30 free fermions in a floor plan of eight rectangles

· A B C
D E · ·
F G H ·

The lettered columns are 2, 2, 1 and 2 wide, and the rows, from the top, 1, 3 and 2 high. Spinless fermions fill the lowest 30 levels λₙ of the continuum −∇² in their union, which has hard walls. Bound each level and the total energy. Is Weyl's two-term formula a bound?

Bounds are rounded outwards (lower ones down, upper ones up). Gaps and percentages come from the printed numbers.

With area 27, the Li–Yau bound on the sum is 2π×30²/27 ≥ 209.4. Cutting the region into rectangles, and freeing each side that isn't entirely wall, lowers every level. A rectangle's levels are π² times the sum of (half-waves/length)² along x and y:

piece | size | hard on | levels/π²
A | 2×1 | left, top | (1/4)² + (1/2)² = 5/16; (3/4)² + (1/2)² = 13/16; too high: (5/4)² + (1/2)² = 29/16
BC | 3×1 | right, bottom, top | (1/6)² + 1 = 37/36; (1/2)² + 1 = 5/4; too high: (5/6)² + 1 = 61/36
DE | 4×3 | left, right | (1/4)² + 0 = 1/16; (1/4)² + (1/3)² = 25/144; (1/2)² + 0 = 1/4; (1/2)² + (1/3)² = 13/36; (1/4)² + (2/3)² = 73/144; (3/4)² + 0 = 9/16; (3/4)² + (1/3)² = 97/144; (1/2)² + (2/3)² = 25/36; 1 + 0 = 1; (3/4)² + (2/3)² = 145/144; (1/4)² + 1 = 17/16; 1 + (1/3)² = 10/9; (1/2)² + 1 = 5/4; 1 + (2/3)² = 13/9; (3/4)² + 1 = 25/16; (5/4)² + 0 = 25/16; too high: (5/4)² + (1/3)² = 241/144
FGH | 5×2 | left, right, bottom | (1/5)² + (1/4)² = 41/400; (2/5)² + (1/4)² = 89/400; (3/5)² + (1/4)² = 169/400; (1/5)² + (3/4)² = 241/400; (4/5)² + (1/4)² = 281/400; (2/5)² + (3/4)² = 289/400; (3/5)² + (3/4)² = 369/400; 1 + (1/4)² = 17/16; (4/5)² + (3/4)² = 481/400; (6/5)² + (1/4)² = 601/400; 1 + (3/4)² = 25/16; too high: (1/5)² + (5/4)² = 641/400

Hard partitions raise every level:

piece | size | levels/π²
ABC | 5×1 | (1/5)² + 1 = 26/25; (2/5)² + 1 = 29/25; (3/5)² + 1 = 34/25; (4/5)² + 1 = 41/25; 1 + 1 = 2; too high: (6/5)² + 1 = 61/25
DEFG | 4×5 | (1/4)² + (1/5)² = 41/400; (1/4)² + (2/5)² = 89/400; (1/2)² + (1/5)² = 29/100; (1/2)² + (2/5)² = 41/100; (1/4)² + (3/5)² = 169/400; (3/4)² + (1/5)² = 241/400; (1/2)² + (3/5)² = 61/100; (1/4)² + (4/5)² = 281/400; (3/4)² + (2/5)² = 289/400; (1/2)² + (4/5)² = 89/100; (3/4)² + (3/5)² = 369/400; 1 + (1/5)² = 26/25; (1/4)² + 1 = 17/16; 1 + (2/5)² = 29/25; (3/4)² + (4/5)² = 481/400; (1/2)² + 1 = 5/4; 1 + (3/5)² = 34/25; (1/4)² + (6/5)² = 601/400; (3/4)² + 1 = 25/16; (5/4)² + (1/5)² = 641/400; 1 + (4/5)² = 41/25; (1/2)² + (6/5)² = 169/100; (5/4)² + (2/5)² = 689/400; (5/4)² + (3/5)² = 769/400; 1 + 1 = 2; too high: (3/4)² + (6/5)² = 801/400
H | 1×2 | 1 + (1/2)² = 5/4; 1 + 1 = 2; too high: 1 + (3/2)² = 13/4

Crouzeix–Raviart levels μₙ on triangles of diameter at most h give 1/λₙ ≤ 1/μₙ + (0.1893h)² (Liu). This proves λ₃₅ ≥ 20.4, which lets the Lehmann–Goerisch method turn 34 piecewise polynomial Ritz functions into lower bounds. Level by level, there are four lower bounds and two upper ones:

n | ≥ cut | ≥ enclosing 7×6 box | ≥ Liu | ≥ Lehmann | ≤ Ritz | ≤ partitioned
1 | 0.61 | 0.47 | 0.95 | 0.95660 | 0.95661 | 1.02
2 | 1.01 | 1.07 | 1.97 | 1.98743 | 1.98744 | 2.20
3 | 1.71 | 1.29 | 2.61 | 2.62567 | 2.62569 | 2.87
4 | 2.19 | 1.90 | 3.42 | 3.44136 | 3.44137 | 4.05
5 | 2.46 | 2.08 | 3.69 | 3.71684 | 3.71686 | 4.17
6 | 3.08 | 2.66 | 4.82 | 4.85428 | 4.85429 | 5.95
7 | 3.56 | 2.90 | 5.22 | 5.25477 | 5.25479 | 6.03
8 | 4.16 | 3.27 | 5.97 | 6.01926 | 6.01928 | 6.94
9 | 5.00 | 3.49 | 6.47 | 6.52926 | 6.52928 | 7.14
10 | 5.55 | 4.28 | 7.12 | 7.19023 | 7.19026 | 8.79
11 | 5.94 | 4.31 | 7.60 | 7.66039 | 7.66040 | 9.11
12 | 6.64 | 4.58 | 8.68 | 8.77613 | 8.77616 | 10.27
13 | 6.85 | 5.19 | 9.03 | 9.13296 | 9.13298 | 10.27
14 | 6.93 | 5.30 | 9.53 | 9.65802 | 9.65809 | 10.49
15 | 7.13 | 5.69 | 10.21 | 10.32577 | 10.32582 | 11.45
16 | 8.01 | 6.13 | 10.59 | 10.71160 | 10.71164 | 11.45
17 | 9.10 | 6.19 | 11.02 | 11.15451 | 11.15458 | 11.87
18 | 9.86 | 7.05 | 11.05 | 11.18683 | 11.18688 | 12.34
19 | 9.93 | 7.50 | 11.73 | 11.88386 | 11.88393 | 12.34
20 | 10.14 | 7.52 | 11.91 | 12.06039 | 12.06046 | 13.43
21 | 10.48 | 7.60 | 12.89 | 13.07539 | 13.07548 | 13.43
22 | 10.48 | 7.65 | 13.46 | 13.64793 | 13.64811 | 14.83
23 | 10.96 | 8.34 | 13.80 | 14.00091 | 14.00109 | 15.43
24 | 11.86 | 8.66 | 14.43 | 14.64125 | 14.64148 | 15.82
25 | 12.33 | 9.42 | 15.17 | 15.41605 | 15.41650 | 16.19
26 | 12.33 | 9.71 | 15.30 | 15.53767 | 15.53811 | 16.19
27 | 14.25 | 10.07 | 15.98 | 16.24321 | 16.24372 | 16.68
28 | 14.82 | 10.07 | 16.20 | 16.47184 | 16.47259 | 17.01
29 | 15.42 | 10.14 | 16.44 | 16.70625 | 16.70719 | 18.98
30 | 15.42 | 10.67 | 17.38 | 17.68789 | 17.69045 | 19.74

Below, bracketing sums the cut and partitioned columns, and the finer Liu row and the last row sum theirs. The other rows are separate runs. Rows with a polynomial degree use Lehmann–Goerisch and Ritz, on meshes that are plain or graded towards the re-entrant corners. Liu's totals are compared with the last upper bound.

method | size | total ≥ | total ≤ | gap/upper | time
bracketing | 4 and 3 pieces | 238 | 327 | 27% | –
Liu, h = 0.56 | 582 edges | 249.4 | – | 16% | 0.1 s
Liu, h = 0.14 | 9672 edges | 294.6 | – | 1.3% | 1.5 s
degree 2 | 175 functions | no bound, as Ritz value 34 is 23.32 | 316.3 | – | 10 ms
degree 3 | 415 functions | 291.2 | 300.0 | 2.9% | 60 ms
degree 3, graded | 721 functions | 293.9 | 299.6 | 1.9% | 0.1 s
degree 5, graded | 2941 functions | 298.5545 | 298.5616 | 0.0024% | 0.4 s

With perimeter 28, Weyl's (27λ − 28√λ)/(4π) = n − 1/2 gives 1.50, 2.26, 2.94, 3.60, 4.23, 4.84, 5.45, 6.04, 6.63, 7.21, 7.78, 8.35, 8.91, 9.48, 10.0, 10.6, 11.1, 11.7, 12.2, 12.8, 13.3, 13.9, 14.4, 14.9, 15.5, 16.0, 16.6, 17.1, 17.6, 18.1. It is over 0.6% too high for n = 1, 2, 3, 4, 5, 7, 9, 11, 18, 19, 20, 21, 22, 23, 24, 26, 27, 28, 29 and 30 and over 0.6% too low for n = 12, 13, 14, 15 and 16, so it bounds the levels from neither side. Its total is 305.